Is the ground state in a magnetic field rotationally symmetric?

(a) A particle in the plane has H = −∇² − BL + B²r²/4 + v, with L its angular momentum, B = 6 and v = r + 1/r. Let E(m) be its lowest energy with L = m. Without a field the ground state has m = 0. Prove or refute that it still has.
(b) As in (a), with v = r + 16/r.

Bounds are rounded outwards (lower ones down, upper ones up). Differences and percentages come from the rounded numbers as printed.

(a) For ψ = rᵐe^(imθ)f(r) with m ≥ 0, f is a radial function in 2m + 2 dimensions with V = v + B²r²/4 − mB, and E(−m) = E(m) + 2mB.

For m = 3, V = 9r² + r − 18 + 1/r. The state f = e^(−a²r²/2) has ⟨rⁿ⁺²⟩/⟨rⁿ⟩ = (n + 8)/(2a²) and ⟨r⟩ = 35√π/(32a), and kinetic energy 4a². So ⟨H⟩ = 4a² + 36/a² + 35√π/(32a) − 18 + 5√π·a/16, which has a minimum near a = 1.73, and a = 5/3 gives E(3) ≤ 100/9 + 324/25 + 21√π/32 − 18 + 25√π/48 < 8.158.

For m = 0, V = 9r² + r + 1/r. For real W(r), integrating ‖ψ′ + Wψ‖² by parts gives H = A†A + U, with A = d/dr + W and U = V + div W − W², where div W = W′ + W/r (it is enough to treat ψ that vanish near r = 0). As A†A ≥ 0, E(0) ≥ inf U, and a number lies under U if the difference can be written with no negative term. With W = ar, U = (9 − a²)r² + r + 2a + 1/r, and inf U is largest near a = 2.75. For W = 8r/3,
  div W = 16/3 and W² = 64r²/9
  U = 17r²/9 + r + 16/3 + 1/r
  r(U − 33/4) = 17r³/9 + r² − 35r/12 + 1 = (r − 1/2)²(17r/9 + 23/36) + (9/4)(r − 11/18)² ≥ 0
so E(0) ≥ 33/4 = 8.25.

So the claim is false. Uncertified, the levels for m = 0 to 5 are 9.3433, 8.2906, 8.1092, 8.0782, 8.0978 and 8.1392. The proved E(0) − E(3) ≥ 8.25 − 8.158 = 0.092 is 7.3% of the numerical difference.

(b) For m = 5, V = 9r² + r − 30 + 16/r. The state f = e^(−a²r²/2) has ⟨rⁿ⁺²⟩/⟨rⁿ⟩ = (n + 12)/(2a²) and ⟨r⟩ = 693√π/(512a), and kinetic energy 6a². So ⟨H⟩ = 6a² + 54/a² + 693√π/(512a) − 30 + 63√π·a/16, which has a minimum near a = 1.62, and a = 5/3 gives E(5) ≤ 50/3 + 486/25 + 2079√π/2560 − 30 + 105√π/16 < 19.18.

For m = 0, V = 9r² + r + 16/r. With W = ar, U = (9 − a²)r² + r + 2a + 16/r, and inf U is largest near a = 1.04. For W = r,
  div W = 2 and W² = r²
  U = 8r² + r + 2 + 16/r
  r(U − 26) = 8r³ + r² − 24r + 16 = (r − 1)²(8r + 16) + r² ≥ 0
so E(0) ≥ 26.

So the claim is false. Uncertified, the levels for m = 0 to 5 are 31.133, 26.341, 23.368, 21.424, 20.067 and 19.068. The proved E(0) − E(5) ≥ 26 − 19.18 = 6.82 is 57% of the numerical difference.